Weighted clusters for the spin-1 Heisenberg model on the square-octagon lattice, J = (1, 0.5)

Spins 1 sit on the infinite square-octagon lattice (4.8²). Its 2D cell has four sites (A1 to A4), and A4(0,−1) is A4 shifted by (0,−1) cells. Each cell's six bonds form two symmetry classes:
class 1, J₁ = 1: A1–A2, A1–A3, A2–A4, A3–A4 (making squares)
class 2, J₂ = 0.5: A1–A4(0,−1), A2–A3(1,0) (making dimers)
H = Σ J Sᵢ·Sⱼ counts each bond once, with ħ = 1. Bound the ground-state energy per site, e.

Bounds are rounded outwards (lower ones down, upper ones up). Unless stated otherwise, gaps and percentages come from the printed numbers.

Let c₁, c₂ be the means of ⟨S·S⟩ over each class. Then e = c₁ + 0.25 c₂. Adding angular momenta shows 2c₁ ≥ −3 on a two-arm star (A1, A2, A3) and 2c₁ + c₂ ≥ −4 on a three-arm star (A1, A2, A3, A4(0,−1)). Multiplying by 0.25 and 0.25 and summing gives e ≥ −1.7500.

Any state bounds e from above. These repeat a unit along the given cell vectors, perhaps with commuting or disjoint gates on top, so that interval arithmetic can evaluate them on the infinite lattice.
optimized unit | repeated by | e ≤
eight unentangled spins | (1,1) (1,−1) | −1.25 + 10⁻⁶
eight spins with 12 commuting gates exp(−iθSᶻSᶻ), one a bond, in local axes | (1,1) (1,−1) | −1.4970
one 8-site cluster | (1,1) (1,−1) | −1.5535
two 8-site clusters joined by four 3-site and two 2-site gates | (2,0) (0,2) | −1.5748

For Anderson's cluster bound, spread one cell's total couplings, 4 for c₁ and 1 for c₂, over the matching terms in a cluster, to make an operator W. Averaged over its symmetry copies, ⟨W⟩ = 4e in the ground state, so e ≥ λ/4 for its lowest eigenvalue λ. The weights can be tuned, and other terms added with weights that cancel over equivalent places, since neither changes that average. These are six of 32 clusters tried with tuned weights, each the best trade-off of bound and simplicity in its size range, except V, picked as a weaker contrast:
I, A1 with its three neighbours: A1, A4(0,−1), A2, A3
II, A1 with its three neighbours and one further site: A1, A4(0,−1), A2, A3, A4
III, A1 with its three neighbours and three further sites: A1, A4(0,−1), A2, A3, A4, A2(−1,0), A3(1,0)
IV, a class-2 bond with its four neighbours and two further sites: A1, A4(0,−1), A2(0,−1), A2, A3(0,−1), A3, A1(0,−1), A2(−1,−1)
V, an octagon: A1, A2, A3(1,0), A1(1,0), A4(1,−1), A3(1,−1), A2(0,−1), A4(0,−1)
VI, A1 with its three neighbours and six further sites: A1, A4(0,−1), A2, A3, A4, A2(0,−1), A3(0,−1), A1(0,−1), A2(−1,0), A3(1,0)

The table has certified lower bounds on e, with the number of free weights in brackets. The gap is from a row's best bound to the best trial state's energy, relative to that energy's magnitude, 1.5748.
cluster | sites | bonds by class | equal weights | tuned weights | added pair terms | added four-site terms | gap | seconds
I | 4 | 2+1 | −1.6990 | none free | none free | none free | 7.9% | <0.1
II | 5 | 4+1 | −1.7178 | −1.6857 (1) | −1.6857 (4) | none free | 7.0% | <0.1
III | 7 | 4+3 | −1.6624 | −1.6582 (2) | −1.6538 (12) | −1.6538 (33) | 5.0% | 0.3
IV | 8 | 6+2 | −1.6675 | −1.6444 (6) | −1.6336 (34) | −1.6331 (108) | 3.7% | 37
V | 8 | 4+4 | −2.0463 | none free | none free | none free | 30% | <0.1
VI | 10 | 8+3 | −1.6645 | −1.6301 (4) | −1.6233 (26) | not run | 3.1% | 31
On VI, tuned weights close 38% of the gap from −1.6645 and added pair terms 7.6%. The 7 sites of III beat the 8 of V by 0.3925.

Number the sites of VI from 1 to 10. Each row's terms share its weight evenly.
for | terms | equal weight | mean in a ground state of that W | tuned weight
c₁ | 1–3, 1–4 | 1 | −1.299 | 1.9
c₁ | 2–6, 2–7 | 1 | −1.417 | 0.9
c₁ | 3–5, 4–5 | 1 | −1.360 | 1
c₁ | 6–8, 7–8 | 1 | −1.488 | 0.2
c₂ | 1–2 | 1/3 | −0.823 | 0.6
c₂ | 3–10, 4–9 | 2/3 | −1.229 | 0.4
Equal weights let c₁ be −1.488 on 6–8 but −1.299 on the equivalent 1–3. Tuning gives these two terms the weights 0.10 and 0.95, and both means become −1.392 in a mixture of the tuned W's lowest states. For total Sᶻ = 0, 1, 2, 3, 4, W's lowest levels are −6.5205, −6.5205, −6.5205, −6.3708, −6.1050, and no other sector goes below the least of them. With these rounded weights, interval Cholesky factorization proves W ≥ −6.5205, so e ≥ −1.6302. The table's −1.6301 comes from a separate certificate, with the weights tuned to seven decimals.

That optimum still tells apart operators that the lattice makes equivalent. Added terms equalize the sets (a) and (b) in turn, each the best of up to four tried, using six of the 22 further free weights.
set | added terms | mean just before its turn | weight
(a) | S·S on 1–6, 1–7 | 0.727 | −0.44
(a) | S·S on 1–9, 1–10 | 0.737 | −0.06
(a) | S·S on 2–3, 2–4 | 0.736 | 0.14
(a) | S·S on 5–9, 5–10 | 0.815 | 0.36
(b) | S·S on 1–5 | 0.984 | 0.24
(b) | S·S on 2–8 | 0.987 | 0.13
(b) | S·S on 3–4 | 0.983 | −0.7
(b) | S·S on 6–7 | 1.000 | 0.33
The six earlier weights are now 2.3, 0.51, 0.88, 0.31, 0.35, 0.65. With this rounding, W ≥ −6.4938, so e ≥ −1.6235, a gain of 0.0067. With unrounded weights, the two steps bring 80% and 20% of the gain. The table's −1.6233 comes from a separate certificate, with all 26 free weights tuned to seven decimals.

The best lower bound is the table's entry for VI with added pair terms, whose certificate isn't printed. So −1.6233 ≤ e ≤ −1.5748, which is 0.3248 to 0.3733 below the unentangled state's −1.25. Quantum Monte Carlo on 1024 sites at temperature 1/20 gives an uncertified −1.5856 ± 0.0004, 78% of the way from the lower bound to the upper.
uncertified mean | optimum of cluster VI | best trial state | difference × coefficient in e
c₁ | −1.3952 | −1.3765 | 0.0187
c₂ | −0.9120 | −0.7933 | 0.0297
The last column adds up to 0.0484, which differs from cluster VI's gap of 0.0485 owing to rounding.

Retuning cluster IV, without added terms, at other values of J₂ gives these bounds, beside its uncertified means:
J₂ | e ≥ | c₁ | c₂
−0.1 | −1.5062 | −1.49 | 0.24
0.1 | −1.5066 | −1.49 | −0.27
0.3 | −1.5576 | −1.45 | −0.72
0.7 | −1.7519 | −1.35 | −1.15
0.9 | −1.8727 | −1.31 | −1.26
1.3 | −2.1406 | −1.23 | −1.41
Used as a trial state at another J₂, the original ground state has energy e + (0.5 c₂)(J₂ − 0.5), which can't be below that row's bound. Since e ≤ −1.5748, J₂ = 1.3 gives c₂ ≥ (−2.1406 + 1.5748)/0.4 ≥ −1.415 and J₂ = 0.1 gives c₂ ≤ (−1.5066 + 1.5748)/(−0.2) ≤ −0.341.